Bosons with frustrated hopping on the pyrochlore lattice at fixed chemical potential: moment bootstrap

Each site of the infinite pyrochlore lattice (corner-sharing tetrahedra) holds any number of bosons, n = b†b. A site has 6 neighbours.
H = Σ_⟨ij⟩ (b_i†b_j + h.c.) + 8 Σ n_i(n_i − 1) − 6 Σ n_i.
Bound e, the lowest energy per site over all particle numbers.

Bounds and proved ranges are rounded outwards (lower ends down, upper ends up). Gaps come from the rounded bounds.

For a first lower bound, dropping (b_i + b_j)†(b_i + b_j) ≥ 0 from every bond leaves 8n(n − 1) − 12n on each site. For n = 0, 1, 2, … this convex function starts 0, −12, −8, 12, so e ≥ −12.

Trial states give the upper bounds −6 from mean-field theory, which has n = 1; −6.267 from a product of clusters of 4 sites.

The bootstrap works with the moments of a large periodic lattice's ground state, which stays a ground state when averaged over the space group, complex conjugation and the global phase. Let 1 be a neighbour of site 0, and average over the choices. Then
e = −6⟨n⟩ + 8⟨b†²b²⟩ + 6⟨b₀†b₁⟩.
Minimizing this under constraints that the ground state obeys gives a lower bound. For any operators O, the matrix ⟨O†O′⟩ is positive (positivity), and ⟨[H, O]⟩ = 0 (stationarity). As no O can lower the energy, the matrix G(O, O′) = ½⟨O†[H, O′] + O′†[H, O]⟩ is positive too (stability). For example,
G(b, b) = 6⟨n⟩ − 16⟨b†²b²⟩ − 6⟨b₀†b₁⟩
G(b†, b†) = −6 + 26⟨n⟩ + 16⟨b†²b²⟩ + 6⟨b₀†b₁⟩
G(n, n) = −6⟨b₀†b₁⟩
G(b², b²) = −4⟨b†²b²⟩ − 32⟨b†³b³⟩ − 12⟨b₀†²b₀b₁⟩
G(b†b², b†b²) = −10⟨b†²b²⟩ − 42⟨b†³b³⟩ − 16⟨b†⁴b⁴⟩ − 12⟨b₀†²b₀b₁⟩ − 6⟨b₀†³b₀²b₁⟩
G(b†², b†²) = 8 + 208⟨n⟩ + 196⟨b†²b²⟩ + 32⟨b†³b³⟩ + 24⟨b₀†b₁⟩ + 12⟨b₀†²b₀b₁⟩
G(b, b†b²) = −10⟨b†²b²⟩ − 16⟨b†³b³⟩ − 6⟨b₀†²b₀b₁⟩

The first rung is positivity for the operators 1, b₀², b₀³, and b, b† and n on site 0 and its 6 neighbours. Later rungs add stationarity and stability, which grow with the moments in use, and these groups of operators with their adjoints (not counting any that the first rung has):
hops (12 operators): b_i†b_j, n_j on bonds at site 0
far (36 operators): b within two steps
cubics (62 operators): b_i, n_i b_i, n_i b_j, b_i†b_j² on the hops' bonds
pairs (25 operators): b_i², b_i b_j there
quartics (37 operators): b_i†²b_i², b_i†²b_i b_j, n_i n_j there
integers: ⟨O†(n₀ − m)(n₀ − m − 1)O′⟩ is positive, for m = 0…3 and O of degree 2 or less
Each dual certificate is checked in interval arithmetic. Its residual is controlled by a priori bounds ⟨b†ᵏbᵏ⟩ ≤ 1.8, 1.4, 0.76, 0.60, … for k = 1, 2, …, which follow from G(bᵏ, bᵏ) ≥ 0.

Each row keeps the earlier constraints. Where there was a choice, the first column shows the gap that each candidate would leave, and the best was taken. Gaps to −6.267 are relative to the size of the best trial state's hopping energy, which is 0.457.
gap if added | added | moments | largest matrix | e ≥ | gap | seconds (other candidates excluded)
– | first rung | 9 | 8 | −8.001 | 379% | 0.04
– | stationarity and stability | 16 | 8 | −8.001 | 379% | 0.04
hops 153%, far 379%, cubics 146%, pairs 379%, quartics 379%, integers 379% | cubics | 67 | 38 | −6.933 | 146% | 0.1
hops 95%, far 141%, pairs 143%, quartics 95%, integers 85% | integers | 115 | 38 | −6.655 | 85% | 0.2
hops 81%, far 79%, pairs 85%*, quartics 85% | far | 199 | 56 | −6.627 | 79% | 0.4
hops 75%, pairs 76%, quartics 77% | hops | 226 | 56 | −6.610 | 75% | 1
pairs 75%*, quartics 70% | quartics | 706 | 57 | −6.586 | 70% | 3
– | pairs | 706 | 57 | −6.585 | 70% | 5
The last rung has 68 stationarity equations. Its gap is 134% without stability, 88% without cubics, 75%* without quartics, 75% without far, 74% without hops and still 70% without any one of integers, stationarity or pairs. An asterisk means that the solver stalled short of the optimum, and the entry is the best that was certified with those constraints or some of them.

Some optimal moments of the first and last rungs follow. They are uncertified, and quantities at an optimum use their unrounded values. Extremizing a moment on the last rung, with the energy held below the best trial state's, proves a range for it. A dash marks a first-rung moment that isn't in e, or a range that wasn't calculated.
moment | first rung | last rung | proved range
⟨n⟩ | 1.000 | 0.999 | 0.931 to 1.016
⟨b†²b²⟩ | 0.000 | 0.055 | 0.029 to 0.075
⟨b₀†b₁⟩ | −0.333 | −0.172 | −0.178 to −0.107
⟨n₀n₁⟩ | – | 0.990 | –
⟨b†³b³⟩ | – | 0.001 | –
At the last optimum, G(b, b†b²)² ≤ G(b, b) G(b†b², b†b²) reads 0.0607² ≤ 6.14 × 0.439. The bounds leave open whether the density is exactly 1. In all, −6.585 ≤ e ≤ −6.267. Fitted to the last rung's moments, the operator A ≈ b₀ + 7.17n₀b₀ + 1.14 Σ_j b_j − 0.16n₀ Σ_j b_j + 0.59 Σ_j n_j b_j has ⟨A†A⟩ = 0.0027 before rounding, against 1.0 for its first term alone, so its square is a nearly tight constraint.

With stationarity, stability, cubics, integers and far added, at other chemical potentials:
coefficient of Σ n | e ≥ | trial state's e | ⟨n⟩
−2 | −2.62 | −2.26 | 0.67 to 1.03
−10 | −10.66 | −10.26 | 0.95 to 1.14
−14 | −15.44 | −14.59 | 1.01 to 1.78